Barta's bound for the Heisenberg model on a 9-site fragment of the square lattice

For 9 spins 1/2, H = Σ Sᵢ·Sⱼ over 10 bonds: 1–3, 2–3, 2–5, 3–6, 4–5, 4–7, 5–6, 5–8, 7–8, 8–9. Bound the lowest energy E with total Sᶻ = 1/2, and the step from E to the lowest energy with Sᶻ = 3/2.

Bounds are rounded outwards (lower ones down, upper ones up) unless marked “about”. Errors and the step's range come from the printed bounds.

Rotating the sublattice {3,5,7,9} by π about z (Marshall) makes every exchange element −1/2, so E ≥ min Hψ/ψ for any ψ > 0 on the 126 configurations with 4 spins down. By Lieb–Mattis the ground state has spin (5 − 4)/2 = 1/2, so E is its energy. If a counts antiparallel bonds, ψ = 1 has Hψ/ψ = 2.5 − a. As a is at most 10 and averages 10×2×4×5/(9×8) = 50/9, −7.5 ≤ E ≤ −3.055.

Take ψ = tᵃ with t = 1.33. Exchanging an antiparallel bond's spins adds −½t^(the change in a) to the diagonal energy. The worst configuration at each a:
a | configurations | down spins of the worst | Hψ/ψ
10 | 1 | {3,5,7,9} | −2.5 − ½(3t⁻² + 3t⁻³ + 3t⁻⁴ + t⁻⁵) ≥ −4.586
9 | 1 | {2,4,6,8} | −2 − ½(2t⁻¹ + 2t⁻² + t⁻³ + 3t⁻⁴ + t⁻⁵) ≥ −4.130
8 | 10 | {3,4,5,8} | −1.5 − ½(4 + t⁻¹ + t⁻² + 2t⁻³) ≥ −4.584
7 | 17 | {2,6,7,9} | −1 − ½(4 + 3t⁻¹) ≥ −4.128
6 | 33 | {2,3,7,9} | −0.5 − ½(t⁴ + t + 3 + t⁻¹) ≥ −4.606
5 | 37 | {2,4,5,8} | −½(t⁴ + t³ + 2 + t⁻¹) ≥ −4.117
4 | 20 | {2,4,5,6} | 0.5 − ½(t⁵ + t² + 2t) ≥ −3.796
3 | 5 | {1,7,8,9} | 1 − ½(t⁵ + 2t²) ≥ −2.850
2 | 2 | {4,7,8,9} | 1.5 − ½(t³ + t²) ≥ −0.561
So E ≥ −4.606. Raising t worsens the row a = 6, and lowering it a = 10. Numerically, those values of a hold 18% and 24% of the true state's weight.

For comparison, H is the sum of the stars of 1, 2, 3 and 4 bonds around {3,5,7,9}, with the minima −(1 + 2)/4, −(2 + 2)/4, −(3 + 2)/4 and −(4 + 2)/4, so E ≥ −0.75 − 1 − 1.25 − 1.5 = −4.5.

The eigenvector certifies −4.09254 ≤ E ≤ −4.09253. Barta's and Rayleigh's bounds, each optimized, with parameters counted after symmetry and errors relative to that upper end:
  tᵃ (1 parameter): −4.595 (12%) and −3.889 (5.0%)
  a factor per bond and site (15 parameters): −4.338 (6.0%) and −4.031 (1.5%)
  + pairs at distance 2 (24 parameters): −4.177 (2.1%) and −4.0876 (0.12%)
  + all pairs (28 parameters): −4.166 (1.8%) and −4.0882 (0.11%)
Rayleigh's best t is about 1.480, and at its unrounded value Barta's bound is about −5.6.

With 3 spins down, such functions give [−3.697, −3.63649]. So by them alone the step lies between −3.697 + 4.0882 = 0.3912 and −3.63649 + 4.166 = 0.52951. That sector's eigenvector certifies [−3.63733, −3.63732], and the two eigenvectors narrow the difference to [0.4552, 0.45522].